The order of the low levels of He₆¹⁰⁺ (centred trigonal bipyramid, R = 1.25 bohr)

Two electrons move in the continuum around fixed nuclei: He(2) and He(3) are the poles of a trigonal bipyramid and He(4), He(5) and He(6) its equator, all at a distance R from He(1) at its centre, where R = 1.25. In atomic units Ĥ = h₁ + h₂ + 1/r₁₂, with h = −∇²/2 − 2/r_He(1) − 2/r_He(2) − 2/r_He(3) − 2/r_He(4) − 2/r_He(5) − 2/r_He(6). Energies omit the nuclear repulsion, 5·4/1.25 + 6·4/1.7678 + 3·4/2.1651 + 4/2.5 ≈ 36.719. The point group is D3h, with He(1) at (0, 0, 0), He(2) at (0, 0, 1.25) and He(4) at (1.25, 0, 0) and the others placed by symmetry. Levels are numbered 1¹A₁′, 2¹A₁′, … in each sector. How much of their order can be proved?

Bounds are rounded outwards (lower ones down, upper ones up). Gaps come from the printed numbers.

The states of h below −3.24 are counted by the eigenvalues above 1 of its Birman–Schwinger kernel. Expanding that in 1710 Sturmians, with a bound on the rest, shows that eigenvalue number 27 is at most 0.987, so there are only 26: 6×a₁′ + 3×a₂″ + 5×e′ + 3×e″ + a₂′. Gaussian orbitals |i⟩ approximate those, and a₂″ + e′ more allow for correlation. Bounds on their residuals prove h ≥ Σ eᵢ|i⟩⟨i| − 3.24(1 − P), where P projects on all 29. These are the main ones used below, with their radius about the centre of charge, their mean inverse distance from each kind of centre (which shows where they sit) and their e:

orbital | √⟨r²⟩ | ⟨1/r_He(1)⟩ | ⟨1/r_He(2)⟩ | ⟨1/r_He(4)⟩ | e
1a₁′ | 0.784 | 2.07 | 0.82 | 0.81 | −9.995
1a₂″ | 1.23 | 0.96 | 1.26 | 0.62 | −7.959
1e′ | 1.24 | 0.95 | 0.62 | 1.03 | −7.778
2a₁′ | 1.37 | 0.92 | 1.34 | 0.64 | −7.040
3a₁′ | 1.4 | 1.33 | 0.61 | 0.99 | −6.841
2e′ | 1.4 | 0.85 | 0.60 | 0.79 | −5.673
1e″ | 1.5 | 0.75 | 0.69 | 0.62 | −5.346

Without repulsion a configuration has its bare energy, the sum of its e. A state with an electron outside P is only known to lie above −9.995 − 3.24 = −13.235, a ceiling on every bound from these orbitals. Bazley's projection restores part of the repulsion: by Cauchy–Schwarz, 1/r₁₂ is at least the operator that is (Q r₁₂ Q)⁻¹ on a set Q of configurations and 0 elsewhere, so that replacement lowers every level. Here Q holds all 841 products, and the true Ĥ in the same space gives upper bounds (32 s). Each gap is relative to the level's distance below the one-electron ion at −9.992.

level | leading configuration (uncertified) | its bare energy | lower | upper | gap
1¹A₁′ | (1a₁′)² 97% | −9.995 − 9.995 = −19.990 | −18.855 | −18.762 | 1.1%
1³A₂″ | 1a₁′ 1a₂″ 99% | −9.995 − 7.959 = −17.954 | −17.238 | −17.213 | 0.35%
1³E′ | 1a₁′ 1e′ over 99% | −9.995 − 7.778 = −17.773 | −17.054 | −17.022 | 0.46%
1¹A₂″ | 1a₁′ 1a₂″ 98% | −9.995 − 7.959 = −17.954 | −17.034 | −16.962 | 1.0%
1¹E′ | 1a₁′ 1e′ 98% | −9.995 − 7.778 = −17.773 | −16.888 | −16.812 | 1.1%
1³A₁′ | 1a₁′ 2a₁′ 99% | −9.995 − 7.040 = −17.035 | −16.333 | −16.295 | 0.60%
2¹A₁′ | 1a₁′ 2a₁′ 87% | −9.995 − 7.040 = −17.035 | −16.294 | −16.239 | 0.88%
2³A₁′ | 1a₁′ 3a₁′ 99% | −9.995 − 6.841 = −16.836 | −16.127 | −16.079 | 0.79%
3¹A₁′ | 1a₁′ 3a₁′ 85% | −9.995 − 6.841 = −16.836 | −15.932 | −15.741 | 3.3%
1¹E″ | 1a₂″ 1e′ 92% | −7.959 − 7.778 = −15.737 | −15.101 | −15.074 | 0.53%
1³E″ | 1a₂″ 1e′ over 99% | −7.959 − 7.778 = −15.737 | −15.099 | −15.070 | 0.57%
4¹A₁′ | (1a₂″)² 91% | −7.959 − 7.959 = −15.918 | −15.090 | −15.000 | 1.8%
1³A₂′ | (1e′)² over 99% | −7.778 − 7.778 = −15.556 | −14.978 | −14.950 | 0.56%
2¹E′ | 1a₁′ 2e′ 65% | −9.995 − 5.673 = −15.668 | −14.977 | −14.930 | 0.95%
2³E′ | 1a₁′ 2e′ 99% | −9.995 − 5.673 = −15.668 | −14.976 | −14.937 | 0.79%
3¹E′ | (1e′)² 60% | −7.778 − 7.778 = −15.556 | −14.792 | −14.719 | 1.5%
2³E″ | 1a₁′ 1e″ 99% | −9.995 − 5.346 = −15.341 | −14.694 | −14.656 | 0.81%
2¹E″ | 1a₁′ 1e″ 91% | −9.995 − 5.346 = −15.341 | −14.645 | −14.580 | 1.4%
5¹A₁′ | (1e′)² 92% | −7.778 − 7.778 = −15.556 | −14.637 | −14.520 | 2.6%
2³A₂″ | 1a₂″ 2a₁′ 98% | −7.959 − 7.040 = −14.999 | −14.483 | −14.460 | 0.51%
3³E′ | 1e′ 2a₁′ 96% | −7.778 − 7.040 = −14.818 | −14.235 | −14.202 | 0.78%

The same calculation puts every other level at −14.200 or above, so exactly 6·1 + 5·2 + 5·3 + 5·6 = 61 states lie lower, counting each level's spin and spatial degeneracy. The proved order is 1¹A₁′ < 1³A₂″ < {1³E′, 1¹A₂″} < 1¹E′ < 1³A₁′ < 2¹A₁′ < 2³A₁′ < 3¹A₁′ < {1¹E″, 1³E″, 4¹A₁′} < {1³A₂′, 2¹E′, 2³E′} < 3¹E′ < 2³E″ < {2¹E″, 5¹A₁′} < 2³A₂″ < 3³E′, with overlapping enclosures in braces. Repulsion puts 2³E″ below 5¹A₁′, although 1a₁′ 1e″ starts 0.215 above (1e′)².

Separate Temple–Lehmann bounds with correlated Gaussians narrow 1¹A₁′ to [−18.773418, −18.773128], 1³A₂″ to [−17.215979, −17.215741], 1³E′ to [−17.025551, −17.024935], 1³A₁′ to [−16.3008, −16.2988] and 2³A₁′ to [−16.0863, −16.0839].

Where one configuration makes up at least half of both a triplet and a singlet of the same symmetry, the best of these enclosures test Hund's rule. The means are those of the pure configuration in each spin:

configuration | levels | ⟨r₁₂⟩ | ⟨1/r₁₂⟩ | singlet − triplet | lower level
1a₁′ 1a₂″ | 1³A₂″, 1¹A₂″ | 1.51, 1.21 | 0.754, 1.05 | [0.181741, 0.253979] | triplet
1a₁′ 1e′ | 1³E′, 1¹E′ | 1.50, 1.25 | 0.757, 1.01 | [0.136935, 0.213551] | triplet
1a₁′ 2a₁′ | 1³A₁′, 2¹A₁′ | 1.51, 1.46 | 0.744, 0.901 | [0.0048, 0.0618] | triplet
1a₁′ 3a₁′ | 2³A₁′, 3¹A₁′ | 1.49, 1.40 | 0.757, 1.08 | [0.1519, 0.3453] | triplet
1a₂″ 1e′ | 1³E″, 1¹E″ | 1.67, 1.66 | 0.669, 0.708 | [−0.031, 0.025] | undecided
1a₁′ 2e′ | 2³E′, 2¹E′ | 1.55, 1.49 | 0.744, 0.850 | [−0.040, 0.046] | undecided
1a₁′ 1e″ | 2³E″, 2¹E″ | 1.64, 1.62 | 0.698, 0.757 | [0.011, 0.114] | triplet